Three-index conditions on a few orbitals: isofulminic acid (HONC), (10e, 9o)

The model geometry is planar Cs, with these bond lengths in Å: N–O 1.31; C–N 1.17; O–H 0.94. Angles: O–N–C 180°, H–O–N 110°. H is the Coulomb Hamiltonian of 10 electrons in the 9 natural orbitals of a ¹A′ CASSCF/def2-SVP solution, with 6 inner orbitals (5 a′, 1 a″) kept full. This finite model is defined by its integrals in double precision, and its lower bounds say nothing about the continuum.

Orbitals (Cs labels; main atomic weights):
1 (a′): on C; C 2s 50%, C 2p 44%
2 (a′): σ(O–H); O 2p 64%, H 1s 25%
3 (a′): σ(N–O); O 2p 52%, N 2p 27%
4 (a′): in-plane π(C–N); N 2p 64%, C 2p 32%
5 (a″): π(C–N); N 2p 63%, C 2p 35%
6 (a″): π*(C–N); C 2p 62%, N 2p 32%
7 (a′): in-plane π*(C–N); C 2p 65%, N 2p 31%
8 (a′): σ*(N–O); O 2p 35%, N 2p 26%, N 2s 23%
9 (a′): σ*(O–H); H 1s 59%, O 2p 21%, non-valence 12%

The determinant Φ with occupations |222220000⟩ lies at −167.4943 hartree. E is H's lowest singlet eigenvalue, in millihartree (mEh) from there, and −E will be called the correlation energy. On which orbitals must T1 and T2′ be imposed to mend the DQG lower bound?

Energy bounds are rounded outwards (lower ones down, upper ones up). The gaps and percentages that follow come from the printed numbers.

⟨H⟩ is linear in the one- and two-electron density matrices (the moments), so its minimum under conditions that every state obeys is a lower bound, here certified in interval arithmetic. The minimizing moments are called the optimum. With annihilators a, occupations n = a†a and their total N, ⟨B†B⟩ ≥ 0 for any linear combination B of monomials aa (D), a†a† (Q) or a†a (G). For aaa (T1) or a†aa (T2), the three-electron terms cancel in ⟨B†B + BB†⟩ ≥ 0. T2′ is ⟨B†B + CC†⟩ ≥ 0, where C is of type a†aa and B adds single annihilators to it. The moments are spin-invariant, and obey the sum rules ⟨X(N − 10)⟩ = ⟨XS_z⟩ = 0 for X = 1 or a†a.

Full CI (2,744 ¹A′ functions) gives a state Ψ with the leading weights |222220000⟩ 0.920, |222111100⟩ 0.019, |222202000⟩ 0.013, |222020200⟩ 0.013, |220220020⟩ 0.0079, |202220002⟩ 0.0057 and occupations 1.987, 1.981, 1.971, 1.948, 1.947, 0.059, 0.058, 0.031, 0.019. Ψ proves E ≤ −141.135 and is numerically exact, so a lower bound's gap to that is its own slack. DQG gives E ≥ −157.02 in 1.1 s, a gap of 15.885 mEh, or 11% of the correlation energy.

Restricted to k orbitals, T1 and T2′ are matrices with one row for each operator, or k(2k² − k + 1) spin-adapted rows. The DQG optimum, with (uncertified) occupations 1.978, 1.978, 1.967, 1.939, 1.938, 0.071, 0.070, 0.037, 0.022, violates them by over 10⁻⁵ on 4 of the 36 pairs, 50 of the 84 triples and 123 of the 126 quadruples of orbitals. An eigenvalue is the least value of a condition's mean square over B with coefficients of norm 1. Each line below adds the conditions on one of the most violated sets to DQG, or on all sets of a size at once, as separate matrices.
orbitals | rows | lowest eigenvalue | E ≥ | DQG gap closed
{4,6} | 14 | −0.0015 | −157.01 | 0.1%
{5,7} | 14 | −0.0010 | −157.02 | 0%
{1,4,6} | 48 | −0.0039 | −156.92 | 0.6%
{1,5,7} | 48 | −0.0038 | −156.92 | 0.6%
{4,5,6} | 48 | −0.0021 | −157.00 | 0.1%
{3,5,6,8} | 116 | −0.0058 | −156.42 | 3.8%
{2,5,6,9} | 116 | −0.0057 | −156.97 | 0.3%
{3,4,7,8} | 116 | −0.0046 | −156.53 | 3.1%
{1,3,5,7} | 116 | −0.0044 | −156.79 | 1.4%
all pairs | 504 | – | −157.01 | 0.1%
all triples | 4032 | – | −156.42 | 3.8%

Now grow the best of those quadruples, 3 [σ(N–O)], 5 [π(C–N)], 6 [π*(C–N)] and 8 [σ*(N–O)], by adding each time the orbital that exposes the lowest eigenvalue. The DQG optimum violates T1 on the set. Take B₁ = a₈↓a₈↑a₅↑ and B₂ = a₈↑a₆↓a₃↑ (braces are anticommutators).
rounded mean of | Ψ | DQG
{B₁†, B₁} = n₅↑n₈↑n₈↓ + (1−n₅↑)(1−n₈↑)(1−n₈↓) = 1 − n₅↑ − n₈↑ − n₈↓ + n₅↑n₈↑ + n₅↑n₈↓ + n₈↑n₈↓ | 0.0344 | 0.0350
{B₂†, B₂} = n₃↑n₆↓n₈↑ + (1−n₃↑)(1−n₆↓)(1−n₈↑) | 0.0026 | 0.0001
{B₁†, B₂} = −[n₈↑ + (1−n₈↑)]a†₅↑a†₈↓a₆↓a₃↑ = −a†₅↑a†₈↓a₆↓a₃↑ | 0.0049 | 0.0076
In the last column the cross term's size exceeds the Cauchy–Schwarz limit √(0.0350×0.0001) = 0.0019. For B = B₁ − 3B₂, ⟨B†B + BB†⟩ = 0.0350 + 9×0.0001 − 6×0.0076 = −0.0097, against 0.0284 in Ψ.
The DQG optimum violates T2′ on the set. Take B₁ = a†₈↓a₈↑a₆↓ and B₂ = a†₅↑a₈↑a₃↑.
rounded mean of | Ψ | DQG
{B₁†, B₁} = n₆↓n₈↑(1−n₈↓) + (1−n₆↓)(1−n₈↑)n₈↓ = n₈↓ + n₆↓n₈↑ − n₆↓n₈↓ − n₈↑n₈↓ | 0.0062 | 0.0034
{B₂†, B₂} = n₃↑(1−n₅↑)n₈↑ + (1−n₃↑)n₅↑(1−n₈↑) | 0.0028 | 0.0008
{B₁†, B₂} = [n₈↑ + (1−n₈↑)]a†₅↑a†₆↓a₈↓a₃↑ = a†₅↑a†₆↓a₈↓a₃↑ | −0.0007 | −0.0036
In the last column the cross term's size exceeds the Cauchy–Schwarz limit √(0.0034×0.0008) = 0.0016. For B = B₁ + B₂, ⟨B†B + BB†⟩ = 0.0034 + 0.0008 − 2×0.0036 = −0.0030, against 0.0076 in Ψ. With 116 rows on {3,5,6,8} (1.1 s), E ≥ −156.42: 3.8% of the DQG gap is closed.

Adding orbital 1, 2, 4, 7 or 9 would expose an eigenvalue of −0.0078, −0.0031, −0.0028, −0.0024 or −0.0025, so 1 [on C] is next. The previous optimum violates T1 on the enlarged set. Take B₁ = a₆↑a₃↑a₁↑, B₂ = a₈↑a₅↑a₁↑ and B₃ = a₈↑a₅↑a₃↑.
rounded mean of | Ψ | optimum
{B₁†, B₁} = n₁↑n₃↑n₆↑ + (1−n₁↑)(1−n₃↑)(1−n₆↑) = 1 − n₁↑ − n₃↑ − n₆↑ + n₁↑n₃↑ + n₁↑n₆↑ + n₃↑n₆↑ | 0.0255 | 0.0256
{B₂†, B₂} = n₁↑n₅↑n₈↑ + (1−n₁↑)(1−n₅↑)(1−n₈↑) | 0.0133 | 0.0146
{B₃†, B₃} = n₃↑n₅↑n₈↑ + (1−n₃↑)(1−n₅↑)(1−n₈↑) | 0.0025 | 0.0012
{B₁†, B₂} = [n₁↑ + (1−n₁↑)]a†₃↑a†₆↑a₈↑a₅↑ = a†₃↑a†₆↑a₈↑a₅↑ | −0.0077 | −0.0095
{B₁†, B₃} = −[n₃↑ + (1−n₃↑)]a†₁↑a†₆↑a₈↑a₅↑ = −a†₁↑a†₆↑a₈↑a₅↑ | 0.0025 | 0.0058
{B₂†, B₃} = [n₅↑n₈↑ − (1−n₅↑)(1−n₈↑)]a†₁↑a₃↑ = −(1 − n₅↑ − n₈↑)a†₁↑a₃↑ | 0.0014 | 0.0028
For B = B₁ + B₂ − 2B₃, the last column gives ⟨B†B + BB†⟩ = 0.0256 + 0.0146 + 4×0.0012 − 2×0.0095 − 4×0.0058 − 4×0.0028 = −0.0084, against 0.0178 in Ψ.
The previous optimum violates T2′ on the enlarged set. For B = a†₁↓a₈↑a₃↑, {B†, B} = (1−n₁↓)n₃↑n₈↑ + n₁↓(1−n₃↑)(1−n₈↑) = n₁↓ − n₁↓n₃↑ − n₁↓n₈↑ + n₃↑n₈↑ has the mean 0.0020 in Ψ, but −0.0008 in that optimum. With 230 rows on {1,3,5,6,8} (1.5 s), E ≥ −154.28: 17% of the DQG gap is closed.

Adding orbital 2, 4, 7 or 9 would expose an eigenvalue of −0.0051, −0.0042, −0.0031 or −0.0060, so 9 [σ*(O–H)] is next. The previous optimum violates T1 on the enlarged set. Take B₁ = a₈↑a₆↑a₁↑ and B₂ = a₉↑a₆↑a₁↑.
rounded mean of | Ψ | optimum
{B₁†, B₁} = n₁↑n₆↑n₈↑ + (1−n₁↑)(1−n₆↑)(1−n₈↑) = 1 − n₁↑ − n₆↑ − n₈↑ + n₁↑n₆↑ + n₁↑n₈↑ + n₆↑n₈↑ | 0.0032 | 0.0025
{B₂†, B₂} = n₁↑n₆↑n₉↑ + (1−n₁↑)(1−n₆↑)(1−n₉↑) | 0.0037 | 0.0017
{B₁†, B₂} = [n₁↑n₆↑ − (1−n₁↑)(1−n₆↑)]a†₈↑a₉↑ = −(1 − n₁↑ − n₆↑)a†₈↑a₉↑ | −0.0002 | 0.0026
In the last column the cross term's size exceeds the Cauchy–Schwarz limit √(0.0025×0.0017) = 0.0021. For B = B₁ − B₂, ⟨B†B + BB†⟩ = 0.0025 + 0.0017 − 2×0.0026 = −0.0010, against 0.0073 in Ψ.
The previous optimum violates T2′ on the enlarged set. Take B₁ = a†₉↓a₈↑a₆↑, B₂ = a†₈↓a₈↑a₆↑ and B₃ = a†₉↓a₉↑a₆↑.
rounded mean of | Ψ | optimum
{B₁†, B₁} = n₆↑n₈↑(1−n₉↓) + (1−n₆↑)(1−n₈↑)n₉↓ = n₉↓ + n₆↑n₈↑ − n₆↑n₉↓ − n₈↑n₉↓ | 0.00833 | 0.00406
{B₂†, B₂} = n₆↑n₈↑(1−n₈↓) + (1−n₆↑)(1−n₈↑)n₈↓ | 0.00366 | 0.00313
{B₃†, B₃} = n₆↑n₉↑(1−n₉↓) + (1−n₆↑)(1−n₉↑)n₉↓ | 0.00192 | 0.00148
{B₁†, B₂} = −[n₆↑n₈↑ − (1−n₆↑)(1−n₈↑)]a†₈↓a₉↓ = (1 − n₆↑ − n₈↑)a†₈↓a₉↓ | −0.00073 | −0.00080
{B₁†, B₃} = [n₆↑(1−n₉↓) − (1−n₆↑)n₉↓]a†₈↑a₉↑ = (n₆↑ − n₉↓)a†₈↑a₉↑ | 0.00083 | 0.00255
{B₂†, B₃} = [n₆↑ + (1−n₆↑)]a†₈↑a†₉↓a₉↑a₈↓ = a†₈↑a†₉↓a₉↑a₈↓ | −0.00086 | −0.00163
For B = B₁ − B₂ − 2B₃, the last column gives ⟨B†B + BB†⟩ = 0.00406 + 0.00313 + 4×0.00148 + 2×0.00080 − 4×0.00255 − 4×0.00163 = −0.00201, against 0.01437 in Ψ. With 402 rows on {1,3,5,6,8,9} (1.6 s), E ≥ −153.60: 22% of the DQG gap is closed.

Adding orbital 2, 4 or 7 would expose an eigenvalue of −0.0060, −0.0044 or −0.0035, so 2 [σ(O–H)] is next. With 644 rows on {1,2,3,5,6,8,9} (2.4 s), E ≥ −152.15: 31% of the DQG gap is closed.

Adding orbital 4 or 7 would expose an eigenvalue of −0.0057 or −0.0042, so 4 [in-plane π(C–N)] is next. With 968 rows on {1,2,3,4,5,6,8,9} (5.6 s), E ≥ −150.23: 43% of the DQG gap is closed.

Orbital 7 [in-plane π*(C–N)] comes last. With 1,386 rows on {1,2,3,4,5,6,7,8,9} (15 s), E ≥ −142.088: 94% of the DQG gap is closed, and 0.953 mEh (0.68% of the correlation energy) is left.

Leaving one orbital out loses part of the full gain, from DQG to T1 and T2′ on all orbitals:
orbital | occupation in Ψ | E ≥ | share of the full gain lost
1 [on C] | 1.987 | −149.96 | 53%
2 [σ(O–H)] | 1.981 | −146.73 | 31%
3 [σ(N–O)] | 1.971 | −153.14 | 74%
4 [in-plane π(C–N)] | 1.948 | −150.15 | 54%
5 [π(C–N)] | 1.947 | −149.07 | 47%
6 [π*(C–N)] | 0.059 | −148.72 | 44%
7 [in-plane π*(C–N)] | 0.058 | −150.23 | 55%
8 [σ*(N–O)] | 0.031 | −152.21 | 68%
9 [σ*(O–H)] | 0.019 | −145.85 | 25%